Frustrating spins 1/2 on a polyhedron of 6 triangles, 2 pentagons and 2 hexagons

All 12 sites have spin s = 1/2. H = Σ J Sᵢ·Sⱼ over 20 bonds:
J = 2 on 1–4, 4–5, 8–10, 10–11
J = 1 on 1–7, 2–4, 3–4, 5–6, 6–11, 7–8, 9–10, 10–12
J = x on 1–2, 2–3, 3–5, 4–10, 6–7, 8–9, 9–12, 11–12
As x rises from 0, bound the first point x* at which the ground state's total spin changes.

Bounds are rounded outwards (lower ones down, upper ones up), and the intercepts and slopes of the states' lines are rounded up. Percentages come from the printed bounds.

Write H = A + xB. For x ≤ 0, Lieb–Mattis applies to the sublattices {1,2,3,5,8,9,11,12} and {4,6,7,10}, of spins 8×1/2 = 4 and 4×1/2 = 2, so S = 2. Let E be the lowest energy with S = 2, and F that of the other 6 sectors. Certified diagonalization (<0.1 s) gives, at x = 0:
S | multiplets | energy ≥ | slope ⟨B⟩ ≤
0 | 132 | −5.884 | 1.141
1 | 297 | −6.034 | 1.376
2 | 275 | −6.198 | 1.601
3 | 154 | −5.301 | 1.560
4 | 54 | −3.958 | 1.702
5 | 11 | −0.001 | 1.943
The one sector left out has energy ≥ 3.999.

Split B into solvable pieces, with S(…) summing spins:
  0.5 S₂·S(1,3) ≥ −0.5×(1/2)×(1 + 1) = −0.5; likewise S₃·S(2,5), S₉·S(8,12) and S₁₂·S(9,11)
  0.5 S₁·S₂ ≥ −0.5×(1/2)×(1/2 + 1) = −0.375; likewise S₃·S₅, S₈·S₉ and S₁₁·S₁₂
  S₄·S₁₀ ≥ −(1/2)×(1/2 + 1) = −0.75
  S₆·S₇ ≥ −(1/2)×(1/2 + 1) = −0.75
Pairs in several pieces get their full J: 2×0.5 = 1 on 1–2, 2–3 (and pairs equivalent by symmetry). So B ≥ −4×0.5 − 4×0.375 − 0.75 − 0.75 = −5. By Weyl, F ≥ −6.034 − 5x while E's state at x = 0 gives E ≤ −6.197 + 1.601x, so x* ≥ 0.163/6.601 ≥ 0.0246.

E and F are concave, so they lie above their chords and below their states' lines ⟨A⟩ + x⟨B⟩. The spin holds while one of E's lines is under F's chords, and has changed once one of F's lines is under E's chords. A coarse scan first finds the spin changed at x = 0.5, so start there.
x = 0.5: E ≥ −5.465 with line −6.08 + 1.232x, and F ≥ −6.21 (S = 0) with line −5.48 − 1.459x.
  −6.197 + 1.601x minus F's chord is −0.163 at 0 and 0.8135 at 0.5, so x* ≥ 0.5×0.163/0.9765 ≥ 0.083.
  −5.48 − 1.459x minus E's chord is 0.718 at 0 and −0.7445 at 0.5, so x* ≤ 0.5×0.718/1.4625 ≤ 0.25.
x = 0.2: E ≥ −5.886 with line −6.188 + 1.516x, and F ≥ −5.817 (S = 1) with line −5.823 + 0.035x.
  [0, 0.2] is safe: at worst, at 0.2, −5.884 < −5.817.
  −6.188 + 1.516x minus F's chord is −0.0678 at 0.2 and 0.78 at 0.5, so x* ≥ 0.2 + 0.3×0.0678/0.8478 ≥ 0.223.
  −5.48 − 1.459x minus E's chord is 0.1142 at 0.2 and −0.7445 at 0.5, so x* ≤ 0.2 + 0.3×0.1142/0.8587 ≤ 0.240.
x = 0.25: E ≥ −5.8105 with line −6.1823 + 1.4875x, and F ≥ −5.8581 (S = 0) with line −5.5204 − 1.3503x.
  −6.1823 + 1.4875x minus F's chord is −0.0678 at 0.2 and 0.047675 at 0.25, so x* ≥ 0.2 + 0.05×0.0678/0.115475 ≥ 0.2293.
  −5.5204 − 1.3503x minus E's chord is 0.09554 at 0.2 and −0.047475 at 0.25, so x* ≤ 0.2 + 0.05×0.09554/0.143015 ≤ 0.2335.
x = 0.231: E ≥ −5.8389 with line −6.185 + 1.4988x, and F ≥ −5.8325 (S = 0) with line −5.5227 − 1.3408x.
  [0.2, 0.231] is safe: at worst, at 0.231, −5.838 < −5.833.
  −6.185 + 1.4988x minus F's chord is −0.0062772 at 0.231 and 0.0478 at 0.25, so x* ≥ 0.231 + 0.019×0.0062772/0.0540772 ≥ 0.2332.
  −5.5227 − 1.3408x minus E's chord is 0.0064752 at 0.231 and −0.0474 at 0.25, so x* ≤ 0.231 + 0.019×0.0064752/0.0538752 ≤ 0.2333.

So 0.2332 ≤ x* ≤ 0.2333. The width is 0.043% of the lower end, and Weyl's bound reached 11% of that end. To first order in x, S = 0 would cross at (−5.884 + 6.198)/(1.601 − 1.141) ≈ 0.683. Classical spins start to cant near 0.308. Further diagonalization finds a ground state with S = 0 at x = 0.234, 0.5, 1, 1.5, 2, 3, 5 and 10.